Density-matrix conditions for a seven-site cluster with 17 bonds in the Hubbard model

The seven sites have one orbital each, and the 17 bonds are 1–2–…–7, 1–3, 1–4, 1–6, 1–7, 2–4, 2–6, 2–7, 3–6, 3–7, 4–7 and 5–7. The Hamiltonian is H = −t Σ hᵢⱼ + U Σ nᵢ↑nᵢ↓, where hᵢⱼ = Σσ (c†ᵢσ cⱼσ + h.c.) hops along a bond. Here t = 1 and U = 4, so energies are in units of t.

We bound E₀, the lowest energy of this finite lattice model with six electrons and any spin, by minimizing ⟨H⟩ under conditions that every two-electron density matrix obeys. The dual solutions are verified in interval arithmetic.

Bounds are rounded outwards (lower ones down, upper ones up). Gaps, gains and their percentages come from the printed numbers.

The one-electron levels are −4.985, −0.560, 0, 1 (twice), 1.248 and 2.297, so six free electrons close a shell below a gap of 1.000. The best determinant found, which breaks spin symmetry with |n↑ − n↓| up to 0.77, gives E₀ ≤ −6.288 and a Lanczos vector of spin 0 over 1225 determinants gives E₀ ≤ −6.910, a correlation energy of 0.622.

Averaged over spin rotations and the 12 permutations of the sites that preserve H, the one- and two-electron density matrices have 159 distinct entries, which fix ⟨H⟩ and are tied by ⟨Σnᵢ⟩ = 6 and ⟨c†c(Σnᵢ − 6)⟩ = 0. Condition D asks for ⟨A†A⟩ ≥ 0 for every combination A of products cc, which gives blocks of 28 singlet and 21 triplet pairs. Alone, it lets all 15 electron pairs take the ground state of two electrons with the one-body terms divided by 5. That energy is at least −1.7624 for a singlet and −1.1091 for a triplet, so E₀ ≥ 15×(−1.7624) = −26.4360. This puts 5.62 electrons in one orbital.

Q does the same for c†c†, and G for c†c less a constant, with 49 charge and 49 spin operators. T1 and T2 ask for ⟨A†A + AA†⟩ ≥ 0 with A made of ccc or of c†cc, in which three-electron terms cancel; T2 has 343 spin-½ and 147 spin-3/2 operators. Symmetry splits the blocks further.

conditions | largest block | seconds | E₀ ≥ | gap/correlation energy
DQ | 17 | 0.07 | −8.264 | 218%
DG | 27 | 0.1 | −7.437 | 85%
DQG | 27 | 0.1 | −7.390 | 77%
DQG + T1 | 50 | 0.2 | −7.254 | 55%
DQG + T2 terms within a bond | 56 | 0.2 | −7.384 | 76%
DQG + T2 terms on any two sites | 71 | 0.2 | −7.358 | 72%
DQG + T1 + T2 | 155 | 1.3 | −7.122 | 34%

The optima found violate the missing conditions by these lowest eigenvalues, for A with a unit vector of coefficients over distinct products of spin orbitals.

optimum | Q (singlet, triplet) | G (charge, spin) | T1 (spin ½, 3/2) | T2 (spin ½, 3/2)
D | −1.9, −1.9 | −0.87, −11 | −1.9, −1.9 | −11, −11
DQ | imposed | −0.21, −0.26 | −0.11, −0.084 | −0.33, −0.33
DG | −0.094, ≥ 0 | imposed | −0.11, −0.051 | −0.14, −0.041
DQG | imposed | imposed | −0.024, −0.044 | −0.049, −0.037
DQG + T1 | imposed | imposed | imposed | −0.022, −0.024

A most violated T2 operator at the DQG optimum has 1%, 59% and 40% of its weight on one, two and three sites. Of the 0.268 that T1 and T2 gain together, T1 alone brings 51% and T2 within bonds 2%. Taking one block out of DQG lowers its unrounded bound by 0.493 for D's singlets, 0.313 for G's spin block, 0.078 for G's charge block, 0.047 for Q's singlets and 0.004 for D's triplets, and by under 0.001 for Q's triplets. Some of the uncertified optimal moments compare with the symmetry-averaged trial state's as follows.

moment | DQ | DQG | all five | trial state
⟨n₁⟩ | 0.825 | 0.844 | 0.871 | 0.910
⟨n₄⟩ | 0.889 | 0.868 | 0.841 | 0.817
⟨n₅⟩ | 0.958 | 0.973 | 0.961 | 0.949
⟨n₇⟩ | 0.790 | 0.759 | 0.745 | 0.685
⟨n₁↑n₁↓⟩ | 0.015 | 0.040 | 0.051 | 0.066
⟨n₄↑n₄↓⟩ | 0.029 | 0.045 | 0.048 | 0.051
⟨n₅↑n₅↓⟩ | 0.066 | 0.107 | 0.105 | 0.119
⟨n₇↑n₇↓⟩ | 0.019 | 0.042 | 0.052 | 0.056
⟨h₁₂⟩ | 0.795 | 0.703 | 0.618 | 0.568
⟨h₁₄⟩ | 0.365 | 0.372 | 0.406 | 0.400
⟨h₁₇⟩ | 0.170 | 0.210 | 0.240 | 0.241
⟨h₄₅⟩ | 0.600 | 0.619 | 0.587 | 0.607
⟨h₄₇⟩ | 0.757 | 0.752 | 0.741 | 0.805
⟨S₁·S₂⟩ | −0.321 | −0.180 | −0.135 | −0.132
⟨S₁·S₄⟩ | −0.087 | −0.075 | −0.112 | −0.151
⟨S₁·S₇⟩ | 0.002 | 0.012 | 0.006 | 0.022
⟨S₄·S₅⟩ | −0.070 | −0.078 | −0.062 | −0.079
natural occupation 2 | 1.833 | 1.734 | 1.643 | 1.669
natural occupation 3 | 1.150 | 1.079 | 1.027 | 1.000
natural occupation 4 | 0.427 | 0.493 | 0.562 | 0.626
natural occupation 5 | 0.427 | 0.493 | 0.562 | 0.626

As U varies, the first three rungs give these lower bounds.

U | best determinant | trial spin | E₀ ≤ | DQ | DG | DQG | last gap/correlation energy
−4 | −18.100 | 0 | −18.747 | −61.362 | −18.955 | −18.879 | 20%
1 | −9.5306 | 0 | −9.6024 | −9.753 | −9.625 | −9.6105 | 11%
2 | −8.019 | 0 | −8.336 | −8.897 | −8.510 | −8.441 | 33%
4 | −6.288 | 0 | −6.910 | −8.264 | −7.437 | −7.390 | 77%
8 | −4.660 | 0 | −5.590 | −7.814 | −6.562 | −6.522 | 100%
16 | −3.451 | 0 | −4.471 | −7.492 | −5.985 | −5.942 | 144%